Two qubits with ZZ coupling, and one mode with anisotropic coupling

With Pauli matrices X, Y, Z and an untruncated oscillator a, in units of a's quantum,
H = 0.5(Z₁ + Z₂) + 0.5Z₁Z₂ + a†a + [(X₁ + 0.5iY₁ + 0.5X₂ + 0.25iY₂)a† + h.c.].
Bound the ground energy E from below, by sums of squares and by constraints on the ground state's moments.

Bounds are rounded outwards (lower ones down, upper ones up). Gaps and percentages come from the printed numbers, unless stated otherwise.

H is real and commutes with Z₁Z₂(−1)^(a†a). A Ritz state with up to 16 quanta gives E ≤ −2.51709356, which is S ≈ 2.02 below the uncoupled level at −0.500. Dropping the square A†A with A = X₁ + 0.5iY₁ + 0.5X₂ + 0.25iY₂ + a leaves −1.5625 + 1.5Z₁ + 0.75Z₂ − X₁X₂ − 0.25Y₁Y₂ + 0.5Z₁Z₂, so E ≥ −3.5203, a gap of 0.50 S.

Any other squares A†A may be dropped too, if what remains acts on the qubits alone. Letting A combine a, a† and qubit operators of the same symmetry gives −2.7006, closing 82% of that gap. Further terms in A, the best pair first, with the runners-up in brackets:
Z₁a and Z₁a†: −2.5957, 92% closed (in their place, the pair with Z₂a would reach about −2.6263 and that with X₁X₂a −2.6526).
X₁X₂a and X₁X₂a†: −2.5729, 94% closed (in their place, the pair with iY₁X₂a would reach about −2.5729 and that with iX₁Y₂a −2.5931).
Z₁Z₂a and Z₁Z₂a†: −2.5311, 99% closed (in their place, the pair with iX₁Y₂a would reach about −2.5319 and that with Z₂a −2.5325).

Pruned and rounded, such a certificate is H = R + Σ Qᵢⱼvᵢ†vⱼ, with Q positive semidefinite and given by its lower triangle:
v = (X₁, iY₁, iY₂, X₁Z₂, iY₁Z₂, Z₁X₂, a, a†, Z₁a, Z₁a†),
Q = [0.65; −0.292, 0.74; −0.146, 0.184, 0.26; 0.213, −0.283, −0.284, 0.329; −0.079, 0.037, 0.037, −0.036, 0.029; −0.047, 0.284, 0.112, −0.184, −0.061, 0.435; 0.159, 0.109, 0.123, −0.114, 0.015, 0.004, 0.198; 0.191, −0.178, −0.127, 0.148, −0.045, −0.004, −0.041, 0.107; 0.039, 0.485, 0.084, −0.169, −0.064, 0.466, 0.079, −0.008, 0.629; −0.174, 0.165, 0.084, −0.109, 0.03, 0.034, 0.008, −0.079, 0.041, 0.066].
Expanding reproduces H's terms with oscillators, for example:
X₁a: 0.159 + 0.191 + 0.485 + 0.165 = 1
iY₁a: −0.039 − 0.174 − 0.109 − 0.178 = −0.5
X₂a: 0.466 + 0.034 = 0.5
iY₂a: −0.123 − 0.127 = −0.25
a†a: 0.198 + 0.107 + 0.629 + 0.066 = 1
X₁Z₂a: −0.114 + 0.148 − 0.064 + 0.03 = 0
iY₁Z₂a: 0.169 − 0.109 − 0.015 − 0.045 = 0
Z₁X₂a: 0.004 − 0.004 = 0
iZ₁Y₂a: −0.084 + 0.084 = 0
a²: −0.041 + 0.041 = 0
What remains is R = −2.616 + 0.002Z₁, whose lowest eigenvalue gives E ≥ −2.618. This short version closes 90% of the first gap.

Allowing every A that is linear in the oscillator is the same as minimizing ⟨H⟩ over moments of degree 2 with all ⟨A†A⟩ ≥ 0, and gives −2.5306. An eigenstate also has ⟨[H, O]⟩ = 0, which that optimum violates. Of the most violated cases, these four gain most, with shares from unrounded bounds:
[H, X₁a] = −1 + 0.5Z₁ − 0.5X₁X₂ − 0.25iX₁Y₂ − X₁a + iY₁a + iY₁Z₂a − Z₁a² + Z₁a†a has the mean 0.038. Imposed alone, it closes 2.2% of what is left.
[H, X₂a] = −0.5 + 0.25Z₂ − X₁X₂ − 0.5iY₁X₂ − X₂a + iY₂a + iZ₁Y₂a − 0.5(Z₂a² − Z₂a†a) has the mean 0.018. Imposed alone, it closes under 1% of what is left.
[H, X₁Z₂a] = −Z₂ − 0.25X₁X₂ − 0.5iX₁Y₂ + 0.5Z₁Z₂ + iY₁a − X₁Z₂a + iY₁Z₂a + 0.5(X₁X₂a² − X₁X₂a†a) − i(X₁Y₂a² + X₁Y₂a†a) − Z₁Z₂a² + Z₁Z₂a†a has the mean 0.017. Imposed alone, it closes under 1% of what is left.
[H, iZ₁Y₂a] = 0.25Z₁ − 0.5iX₁Y₂ + Y₁Y₂ − 0.5Z₁Z₂ + X₂a + Z₁X₂a − iZ₁Y₂a + i(X₁Y₂a² − X₁Y₂a†a) + 2(Y₁Y₂a² + Y₁Y₂a†a) − Z₁Z₂a² − Z₁Z₂a†a has the mean 0.030. Imposed alone, it closes under 1% of what is left.
A ground state has ⟨O†[H, O]⟩ ≥ 0 as well, since O cannot lower its energy. One case limits the fourth moment:
O = a²: ⟨2X₁a†²a + iY₁a†²a + X₂a†²a + 0.5iY₂a†²a + 2a†²a²⟩ ≤ 0.

In the table O runs over the products whose commutator fits the degree, and ⟨Oᵢ†[H, Oⱼ]⟩ is a positive matrix.
constraints | moments | lower bound | gap/S | time
degree 2: squares | 27 | −2.5306 | 0.0067 | 10 ms
and [H, O] | 27 | −2.5267 | 0.0048 | 20 ms
and O†[H, O] | 27 | −2.5267 | 0.0048 | 30 ms
degree 4: squares alone | 65 | −2.5306 | 0.0067 | 40 ms
and O†[H, O] for O = a² | 65 | −2.5295 | 0.0061 | 30 ms
and [H, O] | 65 | −2.5201 | 0.0015 | 30 ms
and O†[H, O] | 65 | −2.51709357* | 5.0e-9 | 0.1 s
*Proved, but the solver was too inaccurate to tell whether these constraints give more.
Squares of degree 4 alone gain nothing, as their quartic terms cannot cancel. The solver's residuals are bounded with the ground state's ‖aᵏψ‖ ≤ 2.25ᵏ, which follows from taking those powers for O. Maximizing ⟨H⟩ under the last row's constraints gives E ≤ −2.504 with no trial state.

With ⟨H⟩ held below the Ritz bound, the sixth row encloses these moments of the equal mixture of ground states:
moment | first row's optimum (uncertified) | proved
⟨Z₁⟩ | −0.198 | [−0.21, −0.19]
⟨Z₂⟩ | −0.354 | [−0.36, −0.33]
⟨Z₁Z₂⟩ | 0.001 | [−0.02, 0.01]
⟨X₁a⟩ | −1.311 | [−1.31, −1.27]
⟨iY₁a⟩ | 0.153 | [0.13, 0.16]
⟨X₂a⟩ | −1.258 | [−1.27, −1.22]
⟨iY₂a⟩ | 0.162 | [0.13, 0.16]
⟨a²⟩ | 1.823 | [1.76, 1.84]
⟨a†a⟩ | 1.858 | [1.75, 1.85]